Hydrogen in a hard sphere with an electric field

In atomic units and without spin, H = ½p² − 1/r + 3z in the continuum ball r < 2, with ψ = 0 at its wall. Enclose E, the lowest level with L_z = 0. Levels are counted within that sector.

Bounds are rounded outwards (lower ones and floors down, upper ones up). Gaps come from the printed numbers.

Split off U = 3z, which is at least −6 in the ball. The rest separates, and local energies bound its first levels:
level | orbital | at least | with U = −6
1 | 1s | −0.126 | −6.126
2 | 2p | 1.576 | −4.424
3 | 3d | 3.327 | −2.673
4 | 2s | 3.327 | −2.673
5 | 4f | 5.342 | −0.658
6 | 3p | 6.269 | 0.269
7 | 5g | 7.646 | 1.646
8 | 4d | 9.314 | 3.314

Try f = (2 − r)Y(0, 0), where Y(ℓ, m) are normalized spherical harmonics with Condon–Shortley signs.
  zY(0, 0) = r[(√3/3)Y(1, 0)], and ⟨r⟩ = 1.
With ⟨½p²⟩ = 5/4 and ⟨1/r⟩ = 5/4, E ≤ 1.25 − 1.25 ≤ 0.000, and the variance is 4.054. Temple's bound E ≥ ⟨H⟩ − variance/(ρ − ⟨H⟩) needs a floor ρ under level 2 but above ⟨H⟩, and −4.424 is too low.

To raise it, replace U by sU − 6(1 − s), so that every level rises with s. A floor ρ for one level then stays valid at larger s. There, each negative root of (H − ρ)v = μ(H − ρ)²v in a basis gives a floor ρ + 1/μ for one of the levels below (Lehmann). With 105 polynomials, and each s chosen beforehand from their Ritz values:
s | floor used | new floors, from level 1 | seconds, given the matrices
0.25 | 3.314 for level 8 | −4.721, −3.000, −1.234, −1.129, 0.836, 1.748, 3.146 | 0.005
0.45 | 3.146 for level 7 | −3.733, −1.948, −0.165, 0.141, 2.018, 2.908 | 0.004
0.55 | 2.908 for level 6 | −3.280, −1.440, 0.345, 0.773, 2.600 | 0.004
0.8 | 2.600 for level 5 | −2.255, −0.207, 1.559, 2.313 | 0.004
0.9 | 2.313 for level 4 | −1.882, 0.273, 2.024 | 0.004
1 | 2.024 for level 3 | −1.525, 0.746 | 0.003
With ρ = 0.746 as the floor for level 2, the single function f gives E ≥ 0.0000 − 4.054/0.746 ≥ −5.5. Three orthogonal functions, each normalized, do better:
function | row of H | row of H² | coefficient
(2 − r)Y(0, 0) | 0, 1.852, 0 | 4.054, 4.050, 3.703 | 10
r(2 − r)Y(1, 0) | 1.852, 1.750, 2.000 | 4.050, 14.250, 12.000 | −5
r²(2 − r)Y(2, 0) | 0, 2.000, 3.750 | 3.703, 12.000, 32.250 | 1
That mixture has ⟨H⟩ ≈ −157.7/126 ≈ −1.252, ⟨H²⟩ ≈ 342.96/126 ≈ 2.722 and variance 1.15, so −1.83 ≤ E ≤ −1.25.

Lehmann's lower bound is Temple's for the best mixture. Here it and Ritz's upper bound use polynomials in r, x, y and z that vanish at the wall, and Δ ≈ 2.27 is the distance to level 2.
degree | functions | Lehmann from 0.746 | Ritz | gap/Δ | seconds, given the matrices
1 | 1 | −5.5 | 0.1 | 2.5 | 0.003
2 | 3 | −1.85 | −1.17 | 0.30 | 0.003
3 | 6 | −1.56 | −1.44 | 0.053 | 0.003
4 | 10 | −1.527 | −1.513 | 0.0062 | 0.003
5 | 15 | −1.5251 | −1.5237 | 6.2e-4 | 0.003
7 | 28 | −1.524800 | −1.524778 | 9.7e-6 | 0.003
9 | 45 | −1.52478320 | −1.52478292 | 1.2e-7 | 0.004
The first floor, −4.424, is below E itself.

The best function has ⟨z⟩ ≈ −0.839 (f has 0), and its largest weights are 0.5329 on Y(0, 0), 0.3787 on Y(1, 0), 0.0797 on Y(2, 0), 0.0082 on Y(3, 0) and 4.9e-4 on Y(4, 0) (uncertified).

Scaling the applied field:
factor | steps in s | level 2's floor before | after | lower | upper
0.1 | 1 | 0.976 | 1.563 | −0.14041 | −0.14040
0.3 | 1 | −0.224 | 1.388 | −0.26286 | −0.26285
0.7 | 4 | −2.624 | 1.106 | −0.84788 | −0.84787
1 | 6 | −4.424 | 0.746 | −1.52479 | −1.52478
1.3 | 6 | −6.224 | 0.312 | −2.34110 | −2.34109